Testing the correlations of four spins 1/2

Let Cᵢⱼ = 4⟨Sᵢ·Sⱼ⟩, with ħ = 1. Does any state have these values?
  (a) C₁₂ = −0.4, C₁₃ = −0.2, C₁₄ = −2.2, C₂₃ = −2.3, C₂₄ = 0.3, C₃₄ = −0.7
  (b) C₁₂ = 0, C₁₃ = −1.1, C₁₄ = −0.6, C₂₃ = −0.5, C₂₄ = −2.5, C₃₄ = 0.2
  (c) C₁₂ = −0.5, C₁₃ = −0.7, C₁₄ = 0.2, C₂₃ = −0.4, C₂₄ = −0.7, C₃₄ = −0.5

(a) Each lies in a pair's range, [−3, 1]. The total spin S of a group fixes Σ Sᵢ·Sⱼ over its pairs at [S(S+1) − Σ s(s+1)]/2, and two groups with largest spins a ≥ b have a scalar product of at least −b(a + 1). So sums of C have floors, which the tables test on each group of sites.

For three sites, the sum over all pairs is at least 4·(3/4 − 3·(3/4))/2, at S = 1/2. The sum from each site in turn to the rest, such as C₁₂ + C₁₃, is at least 4·(−1/2)·2.
sites | all pairs ≥ −3 | each site with the rest ≥ −4
1 2 3 | −2.9 | −0.6, −2.7, −2.5
1 2 4 | −2.3 | −2.6, −0.1, −1.9
1 3 4 | −3.1 | −2.4, −0.9, −2.9
2 3 4 | −2.7 | −2, −3, −0.4

So no state has them: C₁₃ + C₁₄ + C₃₄ = −0.2 − 2.2 − 0.7 = −3.1 is 3.3% beyond its floor.

(b) Each lies in a pair's range, [−3, 1].

sites | all pairs ≥ −3 | each site with the rest ≥ −4
1 2 3 | −1.6 | −1.1, −0.5, −1.6
1 2 4 | −3.1 | −0.6, −2.5, −3.1
1 3 4 | −1.5 | −1.7, −0.9, −0.4
2 3 4 | −2.8 | −3, −0.3, −2.3

So no state has them: C₁₂ + C₁₄ + C₂₄ = −0.6 − 2.5 = −3.1 is 3.3% beyond its floor.

(c) Each lies in a pair's range, [−3, 1].

sites | all pairs ≥ −3 | each site with the rest ≥ −4
1 2 3 | −1.6 | −1.2, −0.9, −1.1
1 2 4 | −1 | −0.3, −1.2, −0.5
1 3 4 | −1 | −0.5, −1.2, −0.3
2 3 4 | −1.6 | −1.1, −0.9, −1.2

For four sites, the sum over all pairs is at least 4·(0 − 4·(3/4))/2, at S = 0. The sum from each site in turn to the rest, such as C₁₂ + C₁₃ + C₁₄, is at least 4·(−1/2)·(5/2). The three ways of splitting them into two pairs give sums such as C₁₃ + C₁₄ + C₂₃ + C₂₄, of at least 4·(−1)·2.
sites | all pairs ≥ −6 | each site with the rest ≥ −5 | two against two ≥ −8
1 2 3 4 | −2.6 | −1, −1.6, −1.6, −1 | −1.6, −1.2, −2.4

All pass, which alone proves nothing. They belong to the mixture of 60% ↑₁↓₂↓₃↑₄, 30% (2,3)↑₁↓₄ and 10% ↓₁↓₂↑₃↑₄, where (i,j) is a singlet and an arrow a fully polarized spin.